A conformal image of the disc, of degree 13 and with twofold symmetry

The region is the image of |z| < 1 under f = z + z³/3 + z⁵/5 + z⁷/7 + 2z⁹/27 + z¹¹/33 + z¹³/39. Bound the lowest eigenvalue λ of the continuum −∇² with a hard wall.

Bounds are rounded outwards (lower ones down, upper ones up). Gaps and percentages come from the printed bounds.

Here f′ = 1 + z² + z⁴ + z⁶ + 2z⁸/3 + z¹⁰/3 + z¹²/3. As (1 − z²)f′ = 1 − z⁸/3 − z¹⁰/3 − z¹⁴/3 has a positive real part, f is close-to-convex and so one-to-one (Kaplan). Pulled back to the disc, with z = r exp(iθ), the problem is −∇²ψ = λ|f′|²ψ. The area is π(1 + 1/3 + 1/5 + 1/7 + 4/81 + 1/99 + 1/117) ≤ 1.74423π, so with j = 2.4048255…, Faber–Krahn gives λ ≥ j²/1.74423 ≥ 3.315. The trial state 1 − r² gives λ ≤ 1/(1/6 + 1/60 + 1/210 + 1/504 + 2/4455 + 1/15444 + 1/24570) ≤ 5.246. The torsion function solves −∇²w₁ = |f′|² term by term:

source | term of w₁ | ∫source×w₁/π
1 | (1 − r²)/4 | 0.16023
r⁴ | (1 − r⁶)/36 | 0.02918
r⁸ | (1 − r¹⁰)/100 | 0.01224
r¹² | (1 − r¹⁴)/196 | 0.00676
4r¹⁶/9 | (1 − r¹⁸)/729 | 0.00191
r²⁰/9 | (1 − r²²)/4356 | 0.00033
r²⁴/9 | (1 − r²⁶)/6084 | 0.00024
2r² × cos 2θ | (r² − r⁴)/6 × cos 2θ | 0.02404
2r⁶ × cos 2θ | (r² − r⁸)/30 × cos 2θ | 0.01030
2r¹⁰ × cos 2θ | (r² − r¹²)/70 × cos 2θ | 0.00576
4r¹⁴/3 × cos 2θ | (r² − r¹⁶)/189 × cos 2θ | 0.00246
4r¹⁸/9 × cos 2θ | (r² − r²⁰)/891 × cos 2θ | 0.00057
2r²²/9 × cos 2θ | (r² − r²⁴)/2574 × cos 2θ | 0.00021
2r⁴ × cos 4θ | (r⁴ − r⁶)/10 × cos 4θ | 0.00623
2r⁸ × cos 4θ | (r⁴ − r¹⁰)/42 × cos 4θ | 0.00348
4r¹²/3 × cos 4θ | (r⁴ − r¹⁴)/135 × cos 4θ | 0.00148
2r¹⁶/3 × cos 4θ | (r⁴ − r¹⁸)/462 × cos 4θ | 0.00052
4r²⁰/9 × cos 4θ | (r⁴ − r²²)/1053 × cos 4θ | 0.00025
2r⁶ × cos 6θ | (r⁶ − r⁸)/14 × cos 6θ | 0.00212
4r¹⁰/3 × cos 6θ | (r⁶ − r¹²)/81 × cos 6θ | 0.00090
2r¹⁴/3 × cos 6θ | (r⁶ − r¹⁶)/330 × cos 6θ | 0.00031
2r¹⁸/3 × cos 6θ | (r⁶ − r²⁰)/546 × cos 6θ | 0.00023
4r⁸/3 × cos 8θ | (r⁸ − r¹⁰)/27 × cos 8θ | 0.00044
2r¹²/3 × cos 8θ | (r⁸ − r¹⁴)/198 × cos 8θ | 0.00015
2r¹⁶/3 × cos 8θ | (r⁸ − r¹⁸)/390 × cos 8θ | 0.00011
2r¹⁰/3 × cos 10θ | (r¹⁰ − r¹²)/66 × cos 10θ | 0.00007
2r¹⁴/3 × cos 10θ | (r¹⁰ − r¹⁶)/234 × cos 10θ | 0.00005
2r¹²/3 × cos 12θ | (r¹² − r¹⁴)/78 × cos 12θ | 0.00002

The last column adds up to m₁ ≤ 0.27059. The disc with the same torsional rigidity πm₁ has a lower level (Kohler-Jobin), so λ ≥ j²/√(8m₁) ≥ 3.9306. Iterate −∇²wₙ₊₁ = |f′|²wₙ exactly, with mₙ = ∫|f′|²wₙ/π and m₀ = area/π. Then wₙ has the energy m₂ₙ₋₁/m₂ₙ, an upper bound, and the variance m₂ₙ₋₂/m₂ₙ − (m₂ₙ₋₁/m₂ₙ)². From below, Payne–Rayner's (∫ψ)² ≥ (4π/λ)∫ψ² gives λ²ⁿ⁺¹ ≥ 4/m₂ₙ, and Temple can use λ₂ ≥ 6.63, twice Faber–Krahn's bound (Krahn–Szegő).

n | m₂ₙ₋₁ | m₂ₙ | variance | Payne–Rayner | Temple | upper | Temple's gap/upper | time so far
1 | 0.2705828 | 0.05513467 | 7.55 | 4.1707 | 0.523 | 4.908 | 89% | 9 ms
2 | 0.01161556 | 0.002467168 | 0.182 | 4.3850 | 4.613 | 4.7081 | 2.0% | 70 ms
3 | 0.0005254743 | 0.0001120386 | 0.0235 | 4.4707 | 4.678 | 4.691 | 0.28% | 0.2 s

The best mixtures of the first two, three and four iterates put λ in [4.636, 4.697], [4.6844, 4.6867] and [4.686571, 4.686583]. Against the last upper bound, Faber–Krahn is 29% too low, and Kohler-Jobin 16%.